Comparing 11 minima of two electrons on four charges 1/3

Two electrons move in the continuum around fixed charges 1/3, 1/3, 1/3 and 1/3. In atomic units Ĥ has their kinetic energy and all Coulomb energies, including C/R among the centres. E(R) is the lowest level of the symmetry named:
(a) X(1), X(2), X(3) and X(4) go round a rhombus of side R, whose angle at X(1) is 75°: ¹Ag of D2h
(b) X(2), X(3) and X(4) are each a distance R from X(1), in three perpendicular directions: ¹A₁ of C3v
(c) X(2), X(3) and X(4) form an equilateral triangle of side R, and X(1) is 3R/2 from each of them: ¹A₁ of C3v
(d) X(2), X(3) and X(4) are each a distance R from X(1), with X(2) and X(3) opposite and X(4) at right angles to them: ¹A₁ of C2v
(e) X(1), X(2) and X(3) form an equilateral triangle of side R, and X(4) is a distance R beyond X(3), on the line from the triangle's centre: ¹A₁ of C2v
(f) X(1), X(2) and X(3) form an equilateral triangle of side R, and X(4) is a distance 2R beyond X(3), on the line from the triangle's centre: ¹A₁ of C2v
(g) X(1), X(2), X(3) and X(4) form a chain with bonds R, bond angles of 120° and a dihedral angle of 0°: ¹A₁ of C2v
(h) X(1), X(2), X(3) and X(4) form a chain with bonds R, bond angles of 120° and a dihedral angle of 180°: ¹Ag of C2h
(i) The bonds X(1)–X(2) and X(3)–X(4) have length R and are perpendicular to each other and to the line between their midpoints, which are R apart: ¹A₁ of D2d
(j) The bonds X(1)–X(2) and X(3)–X(4) have length R and are perpendicular to each other and to the line between their midpoints, which are 3R/2 apart: ¹A₁ of D2d
(k) Two equilateral triangles of side R share the edge X(1)–X(2) and have their tips at X(3) and X(4), with a dihedral angle of 120°: ¹A₁ of C2v
How do their minima over R compare?

Bounds are rounded outwards (lower ones down, upper ones up). Differences between minima and their percentages come from the printed bounds.

At sizes chosen from an uncertified scan of each curve, correlated Gaussians give upper bounds. Lower bounds come from Bazley's projection of the repulsion, or from Temple's inequality weighted by the inverse kinetic energy, with Bazley's bound on the next level of the same symmetry. Near each minimum:

curve | C | enclosures of E at sizes R
(a) | 4·(1/9)/1 + (1/9)/1.218 + (1/9)/1.587 ≈ 0.606 | [−0.297357121, −0.297356192] at 2.03, [−0.29735933, −0.29735822] at 2.04, [−0.29735752, −0.29735633] at 2.046
(b) | 3·(1/9)/1 + 3·(1/9)/1.414 ≈ 0.569 | [−0.298095383, −0.298094502] at 1.903, [−0.298096514, −0.298095772] at 1.91, [−0.29809544, −0.29809441] at 1.915
(c) | 3·(1/9)/1 + 3·(1/9)/1.5 ≈ 0.556 | [−0.29627213, −0.29626286] at 1.855, [−0.29628850, −0.29627970] at 1.88, [−0.29627385, −0.29626378] at 1.897
(d) | 3·(1/9)/1 + 2·(1/9)/1.414 + (1/9)/2 ≈ 0.546 | [−0.29130507, −0.29129998] at 1.858, [−0.29131246, −0.29130794] at 1.87, [−0.29130503, −0.29129983] at 1.888
(e) | 4·(1/9)/1 + 2·(1/9)/1.932 ≈ 0.559 | [−0.28617974, −0.28617404] at 1.943, [−0.28619050, −0.28618444] at 1.96, [−0.28617926, −0.28617306] at 1.98
(f) | 3·(1/9)/1 + (1/9)/2 + 2·(1/9)/2.909 ≈ 0.465 | [−0.26671224, −0.26670476] at 1.762, [−0.26672525, −0.26671821] at 1.78, [−0.26671389, −0.26670520] at 1.802
(g) | 3·(1/9)/1 + 2·(1/9)/1.732 + (1/9)/2 ≈ 0.517 | [−0.28395576, −0.28395167] at 1.791, [−0.28396300, −0.28395918] at 1.8, [−0.28395613, −0.28395218] at 1.822
(h) | 3·(1/9)/1 + 2·(1/9)/1.732 + (1/9)/2.646 ≈ 0.504 | [−0.27747115, −0.27746841] at 1.812, [−0.27747627, −0.27747332] at 1.83, [−0.27747052, −0.27746773] at 1.839
(i) | 2·(1/9)/1 + 4·(1/9)/1.225 ≈ 0.585 | [−0.30198672, −0.30198470] at 1.932, [−0.30199109, −0.30198893] at 1.94, [−0.30198673, −0.30198490] at 1.954
(j) | 2·(1/9)/1 + 4·(1/9)/1.658 ≈ 0.490 | [−0.28938321, −0.28938050] at 1.662, [−0.28938935, −0.28938617] at 1.67, [−0.28938372, −0.28938117] at 1.685
(k) | 5·(1/9)/1 + (1/9)/1.5 ≈ 0.630 | [−0.29970622, −0.29970436] at 2.097, [−0.29971111, −0.29970854] at 2.11, [−0.29970654, −0.29970467] at 2.12

Scaling lengths by R turns R²Ĥ into a kinetic energy plus R times a fixed potential, so R²E is concave and lies above its chords. The chords through those sizes bound the minimum, and chords through further ones, which are not listed, show that E is higher in the rest of the range given. Where that range is open at one end or both, bounds without the electrons' repulsion cover what remains.

curve | sizes solved | range | R at the minimum | minimum | above (i)
(a) | 13 | all R | 2.03 to 2.046 | [−0.2973602, −0.29735822] | [0.00462873, 0.00463498] (±0.067%)
(b) | 13 | all R | 1.903 to 1.915 | [−0.29809704, −0.298095772] | [0.00389189, 0.003897428] (±0.071%)
(c) | 11 | all R | 1.855 to 1.897 | [−0.2962950, −0.29627970] | [0.00569393, 0.00571350] (±0.17%)
(d) | 12 | all R | 1.858 to 1.888 | [−0.2913160, −0.29130794] | [0.01067293, 0.01068526] (±0.058%)
(e) | 12 | all R | 1.943 to 1.98 | [−0.2861934, −0.28618444] | [0.01579553, 0.01580876] (±0.042%)
(f) | 12 | all R | 1.762 to 1.802 | [−0.2667305, −0.26671821] | [0.03525843, 0.03527499] (±0.023%)
(g) | 12 | all R | 1.791 to 1.822 | [−0.2839704, −0.28395918] | [0.01801853, 0.01803402] (±0.043%)
(h) | 13 | all R | 1.812 to 1.839 | [−0.2774808, −0.27747332] | [0.02450813, 0.02451988] (±0.024%)
(i) | 12 | all R | 1.932 to 1.954 | [−0.3019932, −0.30198893] | —
(j) | 12 | all R | 1.662 to 1.685 | [−0.2893927, −0.28938617] | [0.01259623, 0.01260703] (±0.043%)
(k) | 12 | all R | 2.097 to 2.12 | [−0.2997121, −0.29970854] | [0.00227683, 0.00228466] (±0.17%)

The minima are ordered (i) < (k) < (b) < (a) < (c) < (d) < (j) < (e) < (g) < (h) < (f). At R = 1.94, (i) is at least 0.00227683 below each of the others anywhere in its range. Nothing is proved about other shapes.